Counting the bound states of a sech-type well on the line

A particle on the line has H = −d²/dx² + V with V = −10 sech²x − 8 sech⁴x (ħ²/2m = 1). How many levels E₀ < E₁ < … lie below the continuum among even states? Also enclose the highest of them.

Bounds are rounded outwards (lower ones down, upper ones up). Gaps and percentages come from the rounded numbers as printed.

All levels below are those among even states. Put y = sech²x ∈ (0, 1], so that y′ = −2y tanh x, tanh²x = 1 − y and V = −10y − 8y². The continuum starts at 0, which is also the min–max value of any level that doesn't exist.

The Pöschl–Teller potential V₀ = −20y has levels eₙ = −(4 − 2n)² for n < 2, and a continuum from 0. Since
  V − V₀ = 10y − 8y² = y(10 − 8y) ≥ 0
min–max gives E₂ ≥ 0. So there are at most two levels among even states.

Take φ = sech²x and the orthogonal χ = (y − 4/5)φ. Matrix elements are taken as (g, Hh) = ∫(g′h′ + Vgh). Averaging over the normalized φ², ⟨yⁿ⁺¹⟩/⟨yⁿ⟩ = 2(n + 2)/(2n + 5), so ⟨y⟩ = 4/5, ⟨y²⟩ = 24/35, ⟨y³⟩ = 64/105 and ⟨y⁴⟩ = 128/231. Then
  (φ, Hφ) = ⟨4 − 14y − 8y²⟩ = 4 − 56/5 − 192/35 = −444/35
  (φ, Hχ) = ⟨−16/5 + 96y/5 − 58y²/5 − 8y³⟩ = −16/5 + 384/25 − 1392/175 − 512/105 = −352/525
  (χ, Hχ) = ⟨64/25 − 544y/25 + 992y²/25 − 66y³/5 − 8y⁴⟩ = 64/25 − 2176/125 + 23808/875 − 1408/175 − 1024/231 = −3392/28875
  ‖χ‖² = ⟨16/25 − 8y/5 + y²⟩ = 16/25 − 32/25 + 24/35 = 8/175
The Ritz values solve (E + 444/35)(E + 424/165) = 15488/1575, so E₀ ≤ −1762/231 − √((5842/1155)² + 15488/1575) < −13.57 and E₁ ≤ −1762/231 + √((5842/1155)² + 15488/1575) < −1.67. That is below 0, so the count among even states is exactly two.

The Pöschl–Teller potential V₀ = −285y/16 has levels eₙ = −(15/4 − 2n)² for n < 15/8, and a continuum from 0. Since
  V − V₀ + 1/5 = 1/5 + 125y/16 − 8y² = (1 − y)(3/16 + 8y) + 1/80 ≥ 0
min–max gives E₁ ≥ −49/16 − 1/5 = −261/80.

So −3.27 ≤ E₁ ≤ −1.67, a gap of 90% of its binding energy. Numerically (uncertified) E₁ ≈ −1.778. On the same scale the lower bound misses it by 84%, and the upper by 6.1%.